Casimir inequalities for a spin-½ Heisenberg strip with four sites and one heptagon per cell

Each cell n ∈ ℤ has spins aₙ, bₙ, cₙ and dₙ of length ½ (ħ = 1), and

H = Σₙ [3 (aₙ·bₙ + dₙ·cₙ₊₁) + 4 (aₙ·dₙ + cₙ·aₙ₊₁ + bₙ·bₙ₊₁)].

Bound the ground-state energy per cell, e, in exact rationals by adding angular momenta.

Bounds and percentage ranges are rounded outwards (lower ends down, upper ends up), but a fraction's decimal after ≈ is rounded to the nearest. The gap and percentages come from the printed bounds.

Averaged over n, let x = ⟨aₙ·bₙ⟩, y = ⟨aₙ·dₙ + cₙ·aₙ₊₁⟩/2, z = ⟨bₙ·bₙ₊₁⟩ and u = ⟨dₙ·cₙ₊₁⟩, so that e = 3x + 8y + 4z + 3u. A block here is two groups of spins, with one coupling inside each and one between them. The pairs in a group of total length A add up to [A(A + 1) − Σs(s + 1)]/2, and groups of lengths A ≥ B have a scalar product in [−B(A + 1), AB]. A block's lowest level, averaged over its images under the lattice's symmetries, is a linear inequality on the means, and a linear program combines these.

Single bonds give x ≥ −3/4, y ≥ −3/4, z ≥ −3/4 and u ≥ −3/4, so e ≥ −9/4 − 6 − 3 − 9/4 = −27/2 = −13.5.

Blocks of three spins:
- a₁·(b₁ + d₁) ≥ −½×(1 + 1), so x + y ≥ −1 (the last optimum had −3/2).
- a₂·(c₁ + d₂) ≥ −½×(1 + 1), so y ≥ −1/2 (was −3/4).
- c₂·(d₁ + a₃) ≥ −½×(1 + 1), so y + u ≥ −1 (was −3/2).
- b₂·(b₁ + b₃) ≥ −½×(1 + 1), so z ≥ −1/2 (was −3/4).
Then e = 3(x + y) + 2y + 3(y + u) + 4z ≥ −3 − 1 − 3 − 2 = −9. An optimal point is x = −1/2, y = −1/2, z = −1/2, u = −1/2.

Blocks of four spins:
- a₂·(c₁ + b₂ + d₂) ≥ −½×(3/2 + 1), so x + 2y ≥ −5/4 (was −3/2).
- b₂·(b₁ + a₂ + b₃) ≥ −½×(3/2 + 1), so x + 2z ≥ −5/4 (was −3/2).
Then e = (x + 2y) + 2(x + 2z) + 3y + 3(y + u) ≥ −5/4 − 5/2 − 3/2 − 3 = −33/4 = −8.25. An optimal point is x = −1/4, y = −1/2, z = −1/2, u = −1/2. Such blocks of five or six gain nothing in x, y, z and u alone.

Bring in the uncoupled p = ⟨bₙ·dₙ + cₙ·bₙ₊₁⟩/2, q = ⟨bₙ·cₙ₊₁ + dₙ·bₙ₊₂⟩/2, r = ⟨cₙ·dₙ₊₁⟩ and t = ⟨bₙ·bₙ₊₂⟩, which must cancel in the end:
- With c₁ + b₂ + d₂ of length ½ or 3/2, 3 a₂·(c₁ + b₂ + d₂) + c₁·b₂ + c₁·d₂ + b₂·d₂ is at least −9/4 − 3/4 = −3 or −15/4 + 3/4 = −3, so 3x + 6y + 2p + r ≥ −3.
- (b₁ + b₂ + b₃)² ≥ 3/4 (spin ½ or more) puts its three pairs' sum at or above (3/4 − 3×3/4)/2, so 2z + t ≥ −3/4.
- With d₁ + c₂ of length 0 or 1, −2 b₁·(d₁ + c₂) + d₁·c₂ is at least 0 − 3/4 = −3/4 or −1 + 1/4 = −3/4, so u − 2p − 2q ≥ −3/4.
- With d₁ + b₃ of length 0 or 1, −2 b₁·(d₁ + b₃) + d₁·b₃ is at least 0 − 3/4 = −3/4 or −1 + 1/4 = −3/4, so −2p + q − 2t ≥ −3/4.
- c₁·d₂ ≤ ½×½, so r ≤ 1/4.
Then e = (15/17)(3x + 6y + 2p + r) + (6/17)(x + 2z) + (46/17)(y + u) + (16/17)z + (20/17)(2z + t) + (5/17)(u − 2p − 2q) + (10/17)(−2p + q − 2t) − (15/17)r ≥ −45/17 − 15/34 − 46/17 − 8/17 − 15/17 − 15/68 − 15/34 − 15/68 = −273/34 ≈ −8.0294. An optimal point is x = −1/4, y = −31/68, z = −1/2, u = −37/68, p = 2/17, q = −1/68, r = 1/4, t = 1/4.

All two-group blocks of up to six among nine consecutive spins (ordered a₁, b₁, c₁, d₁, a₂, …), with 21 unknowns, give e ≥ −319/40 = −7.975 from 12 inequalities, a separate certificate that is not printed. The uncoupled p, q, r and t were picked with hindsight, by trying subsets of the means in this program's certificate.

From above, take products of blocks in which two groups at full length are coupled to their least total spin. The projection theorem gives the moments, and a bond between blocks has their product. Periods of 1 and 2 cells were searched.
- Single spins, repeated every two cells: point a₁, c₁, b₂, d₂ up and b₁, d₁, a₂, c₂ down. Then x = −1/4, y = −1/4, z = −1/4 and u = 1/4, so e ≤ −3.
- Pairs, repeated every cell: couple a₁ with b₁ to a singlet, so that ⟨a₁·b₁⟩ = −3/4; likewise d₁ with c₂. Then x = −3/4, y = 0, z = 0 and u = −3/4, so e ≤ −9/2 = −4.5.
- Up to five spins, repeated every two cells: couple b₁ with b₂ to a singlet, so that ⟨b₁·b₂⟩ = −3/4; couple c₁ + d₂ (spin 1) with a₂ to total spin ½, pointing up, so that, for example, ⟨c₁·a₂⟩ = −1/2, ⟨cᶻ₁⟩ = 1/3 and ⟨aᶻ₂⟩ = −1/6; likewise c₂ + d₃ with a₃, pointing up. Then x = 0, y = −1/2, z = (−3/4 + 0)/2 = −3/8 and u = 1/9, so e ≤ −31/6 ≈ −5.1667.

Numerically, weighted clusters of 13 spins certify e ≥ −7.394 (0.3 s for the best cluster tried), and a matrix-product state of bond dimension 32 certifies e ≤ −6.784 (2 s). The gap between the rational bounds −319/40 (from all two-group blocks) and −31/6 is 2.81, about 41% of |e| ≈ 6.784. By the numerical bounds, the rational lower bound's own error is 20 to 43% of that gap.

The matrix-product state has x = −0.147, y = −0.445, z = −0.405, u = −0.388, p = 0.073, q = −0.017, r = 0.195 and t = 0.148 (uncertified). Its excess over −273/34, which includes its own error, is the sum of each inequality's slack times its multiplier:

inequality | slack | multiplier | product
3x + 6y + 2p + r ≥ −3 | 0.230 | 15/17 | 0.203
x + 2z ≥ −5/4 | 0.293 | 6/17 | 0.103
y + u ≥ −1 | 0.167 | 46/17 | 0.452
z ≥ −1/2 | 0.095 | 16/17 | 0.089
2z + t ≥ −3/4 | 0.088 | 20/17 | 0.104
u − 2p − 2q ≥ −3/4 | 0.250 | 5/17 | 0.074
−2p + q − 2t ≥ −3/4 | 0.291 | 10/17 | 0.171
r ≤ 1/4 | 0.055 | 15/17 | 0.049

These products, from the rounded means, add up to 1.245.

With coupling J on the x and u bonds, e = Jx + 8y + 4z + Ju. Leaving out the uncoupled pairs, the inequalities above give:

J | optimal x, y, z, u | e ≥
0 to 4 | −1/4, −1/2, −1/2, −1/2 | −6 − (3/4)J
4 to 16 | −3/4, −1/4, −1/4, −3/4 | −3 − (3/2)J